A strict-correlation bound on the ground state of four electrons hopping on 7 sites of a face-centred cubic lattice

A finite lattice model has four spin-½ electrons, at most two per site. With coordinates in units of 1/√2, the sites are A (1,3,0), B (1,2,1), C (0,3,1), D (1,4,1), E (2,0,2), F (1,1,2), G (3,1,2). The softened Coulomb pair energy 200/√(r² + 1) is rounded to w = 141, 115, 100, 89, 82, 76, 71, 63 at squared distances r² = 1, 2, 3, 4, 5, 6, 7, 9. A pair on one site has w = 200. An attraction −w to each of A, B and E (−200 on the site itself) gives the rounded site energies v = A −412, B −441, C −353, D −319, E −371, F −371, G −317. With n_i counting the particles on site i, the Hamiltonian is Ĥ = T + Σ v_i n_i + W, where W is the total repulsion and T hops with amplitude −t = −20 along the bonds AB, AC, AD, BC, BF, CD, EF, EG. E₀ is its lowest eigenvalue.

Bounds are rounded outwards (lower ones down, upper ones up). Gaps come from the printed numbers.

The pair energies are
    A   B   C   D   E   F   G
A 200 141 141 141  71  89  76
B     200 141 115 100 141 100
C         200 141  71 100  71
D             200  63  82  71
E                 200 141 141
F                     200 115
G                         200

Upper bounds. Without hopping, a best configuration (list of occupied sites) is AABE, with repulsion 200 + 141 + 71 + 141 + 71 + 100 = 724 and site energy −1636, so E₀ ≤ −912. A trial vector from diagonalizing 441 states of least |S_z| gives E₀ ≤ −1029.20, with ⟨n⟩ = A 1.05, B 0.56, C 0.34, D 0.20, E 1.14, F 0.49, G 0.23 (rounding makes them total 4.01). Gaps are relative to the 117.20 that hopping gains.

Lower bounds. For any potential u, Ĥ = (T + Σ (v_i + u_i) n_i) + (W − Σ u_i n_i). The first part describes free fermions, and is at least the sum of its lowest filled levels, which are rounded down here. The second is classical, and is at least its minimum over the 161 configurations.
1. Take u = 0. The filled levels sum to −2·462.91 − 2·410.96 = −1747.74. The classical minimum is 558, at CDEG. So E₀ ≥ −1189.74 (gap 137%).
2. Take u = −v, which leaves bare hopping. The filled levels sum to −2·53.17 − 2·29.76 = −165.86. The classical minimum is 724 − 1636 = −912, at AABE (tied with ABBE, ABCE, ABDE, ABEE, ABEF and ABEG). So E₀ ≥ −1077.86 (gap 42%).
3. Take the mean field of the trial occupations, Σ_{j≠i} w_ij ⟨n_j⟩ + 100⟨n_i⟩, rounded and shifted: u = (19, 98, 52, 26, 0, 76, 31). The filled levels sum to −2·411.28 − 2·380.33 = −1583.22. The classical minimum is 624 − 231 = 393, at BDFG. So E₀ ≥ −1190.22 (gap 137%).
4. Maximize over u, which is Kohn–Sham theory with the strictly correlated functional, and round: u = (57, 100, 30, 2, 39, 54, 0). The filled levels sum to −2·391.34 − 2·355.96 = −1494.60. The classical minimum is 631 − 198 = 433, at ABDE (tied with ABEF, ABEG and ACEF). So E₀ ≥ −1061.60 (gap 28%).

Before u is rounded, mixtures of the free ground states and of the classical minima share one density, A 1.00, B 0.61, C 0.39, D 0.23, E 1.00, F 0.51, G 0.26 (uncertified). The determinant of the filled levels is itself a trial state, with energy at most −1015.2. The gap of 32.40 has two sources: the trial vector lies 7.80 above step 4's sum of levels and 24.60 above its classical minimum. Eight of the vector's likeliest configurations are
configuration | repulsion W | Σu | W − Σu above its minimum | probability
ABEF | 141 + 71 + 89 + 100 + 141 + 141 = 683 | 250 | 0 | 0.099
AAEF | 200 + 71 + 89 + 71 + 89 + 141 = 661 | 207 | 21 | 0.088
ACEF | 141 + 71 + 89 + 71 + 100 + 141 = 613 | 180 | 0 | 0.087
ABEE | 141 + 71 + 71 + 100 + 100 + 200 = 683 | 235 | 15 | 0.081
ACEE | 141 + 71 + 71 + 71 + 71 + 200 = 625 | 165 | 27 | 0.052
ABEG | 141 + 71 + 76 + 100 + 100 + 141 = 629 | 196 | 0 | 0.049
AAEE | 200 + 71 + 71 + 71 + 71 + 200 = 684 | 192 | 59 | 0.045
ADEF | 141 + 71 + 89 + 63 + 82 + 141 = 587 | 152 | 2 | 0.044

Changing the hopping, with u optimized anew and each gap relative to that hopping's gain:
t | E₀ ≥, with u = 0 | E₀ ≥, best u | E₀ ≤ | gap
3 | −1149.0 | −933.33 | −923.02 | 94%
8 | −1154.8 | −968.99 | −948.29 | 57%
20 | −1189.8 | −1061.60 | −1029.20 | 28%
30 | −1242.8 | −1140.27 | −1104.62 | 19%
80 | −1620.4 | −1546.83 | −1505.41 | 7.0%
300 | −3427.3 | −3366.50 | −3320.70 | 1.9%